Josephson array at offset charge 1/2 on the sodalite net: moment bootstrap

On the infinite sodalite net (the corners and edges of space-filling truncated octahedra), each site has a phase θ and an integer charge n = −i∂/∂θ. A site has 4 neighbours. With ν = n − 1/2 and θ_ij = θ_i − θ_j,
H = ½ Σ ν_i² − ¼ Σ_⟨ij⟩ cos θ_ij.
Bound the ground-state energy per site, e.

Bounds and proved ranges are rounded outwards (lower ends down, upper ends up). Gaps come from the rounded bounds.

A first lower bound is an uncertainty relation. Let C + iS = ¼ Σ_j exp i(θ − θ_j) around a site, so that C² + S² ≤ 1. For A = ν − i(0.6)S, A†A ≥ 0 reads ν² ≥ 0.6C − 0.36S². A site's energy is at least ½ν² − ½C ≥ 0.18C² − 0.2C − 0.18, so e ≥ −53/225. Using instead ν² ≥ 1/4 and C ≤ 1 gives −3/8.

Trial states give the upper bounds −0.0653 from a mean-field product with ⟨n⟩ = 0.50 and |⟨exp iθ⟩| = 0.70; −0.0718 from a product of clusters of 4 sites.

The bootstrap works with the moments of a large periodic lattice's ground state, which stays a ground state when averaged over the space group, complex conjugation, the global phase and (θ, ν) → (−θ, −ν). Let 1 be a neighbour of site 0, with a prime for another such neighbour, and average over the choices. Products are Weyl-ordered. Then
e = ½⟨ν²⟩ − ½⟨cos(θ₀ − θ₁)⟩.
Minimizing this under constraints that the ground state obeys gives a lower bound. For any operators O, the matrix ⟨O†O′⟩ is positive (positivity), and ⟨[H, O]⟩ = 0 (stationarity). As no O can lower the energy, the matrix G(O, O′) = ½⟨O†[H, O′] + O′†[H, O]⟩ is positive too (stability). For example,
⟨[H, ν₀ exp i(θ₀ − θ₁)]⟩ = −1/8 − (3/8)⟨cos(θ₁ − θ₁′)⟩ − ⟨ν₀ν₁ cos(θ₀ − θ₁)⟩ + ⟨ν₀² cos(θ₀ − θ₁)⟩ + (1/8)⟨cos(2θ₀ − 2θ₁)⟩ + (3/8)⟨cos(2θ₀ − θ₁ − θ₁′)⟩ = 0
G(ν, ν) = ½⟨cos(θ₀ − θ₁)⟩
G(exp(iθ), exp(iθ)) = 1/2
G(ν exp(iθ), ν exp(iθ)) = 1/8 + (3/2)⟨ν²⟩ + ½⟨cos(θ₀ − θ₁)⟩
G(exp(iθ), ν exp(iθ)) = 1/4 + ⟨ν²⟩

The first rung is positivity for the operators 1, ν₀, and ν_j and exp ±iθ_0j for the 4 neighbours j of site 0. Later rungs add stationarity and stability, which grow with the moments in use, and these groups of operators (not counting any that the first rung has):
phases (15 operators): exp iθ within two steps
far (34 operators): ν and exp iθ_ij on bonds with an end within one step
two-step (32 operators): exp iθ_ik for two-step paths ijk that contain site 0
doubles (44 operators): exp 2iθ_ij on bonds at site 0, and exp ±i(θ_ji + θ_jk) for paths ijk that contain site 0
kicks (26 operators): exp iθ_i times 1, ν_i, ν_j or exp iθ_ij on the same bonds
currents (16 operators): ν_i exp ±iθ_ij there
integers: ⟨O†N(N − 1)O′⟩ is positive for phase factors O, as N = n₀ or n₀ + n_j is a whole number
Each dual certificate is checked in interval arithmetic. Its residual is controlled by a priori bounds from ⟨ν²⟩ ≤ 1.3, which holds because e is at most the energy of n = 0.

Each row keeps the earlier constraints. Where there was a choice, the first column shows the gap that each candidate would leave, and the best was taken. Gaps to −0.0718 are relative to the best trial state's gain over the state n = 0, which is 1/8 + 0.0718 = 0.1968.
gap if added | added | moments | largest matrix | e ≥ | gap | seconds (other candidates excluded)
– | first rung | 10 | 14 | −0.1888 | 59% | 0.01
phases 59%, far 54%, two-step 46%, doubles 40%, kicks 33%, currents 33%, integers 58%, stationarity 59%, stability 59% | kicks | 29 | 26 | −0.1374 | 33% | 0.02
phases 31%, far 33%, two-step 32%, doubles 33%, currents 33%, integers 31%, stationarity 33%, stability 33% | phases | 45 | 36 | −0.1319 | 31% | 0.04
far 30%, two-step 30%, doubles 31%, currents 31%, integers 28%, stationarity 30%, stability 30% | integers | 69 | 36 | −0.1261 | 28% | 0.04
far 27%, two-step 28%, doubles 28%, currents 20%, stationarity 25%, stability 25% | currents | 71 | 36 | −0.1114 | 20% | 0.06
far 20%, two-step 19%, doubles 20%, stationarity 20%, stability 20% | two-step | 162 | 62 | −0.1097 | 19% | 0.2
far 17%, doubles 18%, stationarity 19%, stability 19% | far | 227 | 96 | −0.1057 | 17% | 0.3
doubles 16%, stationarity 16%, stability 17% | doubles | 376 | 140 | −0.1036 | 16% | 0.8
stationarity 15%, stability 15% | stability | 531 | 140 | −0.1012 | 15% | 2
– | stationarity | 531 | 140 | −0.1007 | 15% | 2
The last rung has 47 stationarity equations. Its gap is 20% without integers, 20% without currents, 17% without far, 16% without doubles, 16% without two-step and still 15% without any one of stability, stationarity, kicks or phases.

Some optimal moments of the first and last rungs follow. They are uncertified, and quantities at an optimum use their unrounded values. Extremizing a moment on the last rung, with the energy held below the best trial state's, proves a range for it. A dash marks a first-rung moment that isn't in e.
moment | first rung | last rung | proved range
⟨ν²⟩ | 0.19 | 0.34 | 0.29 to 0.46
⟨cos(θ₀ − θ₁)⟩ | 0.57 | 0.54 | 0.44 to 0.60
⟨ν₀ν₁⟩ | – | −0.06 | −0.13 to 0.04
⟨cos(2θ₀ − 2θ₁)⟩ | – | 0.08 | 0.002 to 0.13
At the last optimum, G(exp(iθ), ν exp(iθ))² ≤ G(exp(iθ), exp(iθ)) G(ν exp(iθ), ν exp(iθ)) reads 0.591² ≤ 0.500 × 0.908. In all, −0.1007 ≤ e ≤ −0.0718. Fitted to the last rung's moments, the operator A ≈ ν₀ − 0.3i Σ_j sin θ_0j + 0.046i Σ_j sin 2θ_0j has ⟨A†A⟩ = 0.033 before rounding, against 0.34 for its first term alone, so its square is a nearly tight constraint.

With kicks, phases, integers, currents and two-step added, at other Josephson couplings:
factor | e ≥ | trial state's e | ⟨ν²⟩
1/4 | 0.077 | 0.088 | 0.249 to 0.305
1/2 | 0.022 | 0.043 | 0.24 to 0.39
2 | −0.421 | −0.350 | 0.29 to 0.88
4 | −1.147 | −1.073 | 0.46 to 1.22